A two-dimensional donor in a disc with a harmonic potential: local-energy bounds

In effective atomic units, H = −½∇² − 1/r + 0.03125r² acts in the 2D continuum region r < 3, with ψ = 0 at r = 3. States go as e^(imφ). Bound E, the lowest level with m = −2, from both sides. Levels are counted within that sector.

Bounds, including intermediate ones, are rounded outwards (lower ones down, upper ones up). Gaps and shortfalls come from the printed numbers.

The term 0.03125r² is at least 0. Removing the wall at r = 3 lowers every level, to the Coulomb level n = 2 + 1/2 = 5/2, so E ≥ −1²/(2·2.5²) = −0.08000. A share 0.23 of the kinetic energy holds −1/r above its level n = 5/2, −0.08/0.23. The other 0.77 sees the empty cavity, whose lowest level exceeds 1.465, so E ≥ 0.77·1.465 − 0.08/0.23 ≥ 0.7802. The tangent 1/r ≤ (7/8)/r² + 2/7 turns the empty cavity's Bessel order 2 into 3/2. That function's first positive zero exceeds 4.493, so E ≥ 4.493²/18 − 2/7 ≥ 0.8357.

Put r = 3x and write the radial function as r² f(x). On 0 < x < 1,
  Hf = [−16x f″ − 80f′ − (96 − 81x³)f]/(288x).
The boundary condition is f(1) = 0. If f > 0 inside, E lies between the extremes of the local energy e = Hf/f (Barta). For e to stay finite, f needs f′(0) = −(6/5)f(0) (the cusp) and f″(1) = −5f′(1).

Degree 3 allows:
  f = (1 − x)(5 − x − 2x²) = 5 − 6x − x² + 2x³,
  f′ = −6 − 2x + 6x²,
  f″ = −2 + 12x,
  288x·Hf = 768x − 576x² + 213x³ − 486x⁴ − 81x⁵ + 162x⁶,
  e = (256 + 64x + 135x² − 27x³ − 54x⁴)/(480 − 96x − 192x²).
Expand both polynomials in x^j(1 − x)^(4 − j):
j | numerator | denominator | ratio
0 | 256 | 480 | 0.53
1 | 1088 | 1824 | 0.60
2 | 1863 | 2400 | 0.78
3 | 1459 | 1248 | 1.17
4 | 374 | 192 | 1.95
The denominators are positive, so f has no other zero and e is a weighted mean of the ratios. Rows 0 and 4 prove 0.53 ≤ E ≤ 1.95.

Degree 6 does better:
  f = (1 − x)(15 − 3x − 16x² + 4x³ + 7x⁴ − 3x⁵) = 15 − 18x − 13x² + 20x³ + 3x⁴ − 10x⁵ + 3x⁶,
  f′ = −18 − 26x + 60x² + 12x³ − 50x⁴ + 18x⁵,
  f″ = −26 + 120x + 36x² − 200x³ + 90x⁴,
  288x·Hf = 4224x − 5472x² − 2241x³ + 5454x⁴ − 2973x⁵ + 1332x⁶ + 243x⁷ − 810x⁸ + 243x⁹,
  e = (1408 − 416x − 1163x² + 655x³ − 336x⁴ + 108x⁵ + 189x⁶ − 81x⁷)/(1440 − 288x − 1536x² + 384x³ + 672x⁴ − 288x⁵).
Expand both polynomials in x^j(1 − x)^(7 − j):
j | numerator | denominator | ratio
0 | 1408 | 1440 | 0.9778
1 | 9440 | 9792 | 0.9641
2 | 25909 | 26976 | 0.9604
3 | 37880 | 38784 | 0.9767
4 | 31614 | 31488 | 1.0040
5 | 14728 | 14592 | 1.0093
6 | 3562 | 3648 | 0.9764
7 | 364 | 384 | 0.9479
Rows 7 and 5, rounded outwards, prove 0.9479 ≤ E ≤ 1.0094. Subdivision sharpens that to 0.9479 ≤ E ≤ 0.9921, with e least at x = 1.

The next level in the sector is Δ ≈ 2.32 higher. Polynomials fitted to flatten e about a numerical solution's energy, checked exactly, give:
degree | lower | upper | gap/Δ | seconds
5 | 0.946 | 1.026 | 0.034 | 0.008
7 | 0.9836 | 0.9862 | 0.0011 | 0.01
9 | 0.984894 | 0.984939 | 1.9e-5 | 0.02
11 | 0.98491638 | 0.98491690 | 2.2e-7 | 0.02

At E ≈ 0.9849 the eigenfunction's series begins 1 − 1.2x − 0.877x² + 1.26x³ + 0.407x⁴ − 0.687x⁵, and f/15 begins 1 − 1.2x − 0.867x² + 1.33x³ + 0.2x⁴ − 0.667x⁵. The printed f of degree 6 has ⟨r⟩ ≈ 1.784, against 1.783 for the eigenfunction (both uncertified). Its bounds are 0.019 Δ apart, while its mean energy is only 5.4e-6 Δ above E (from unrounded values). The comparison bounds fall short of the best upper bound by 0.46 Δ (free atom), 0.088 Δ (shared kinetic energy) and 0.064 Δ (inverse-square tangent).

The sector's lowest level of H + gr² is concave in g, with slope ⟨r²⟩. Local-energy bounds put it above 1.01868 at g = 0.01, above 0.95093 at g = −0.01 and below 0.98492 at g = 0. The two chords give 3.376 ≤ ⟨r²⟩ ≤ 3.399.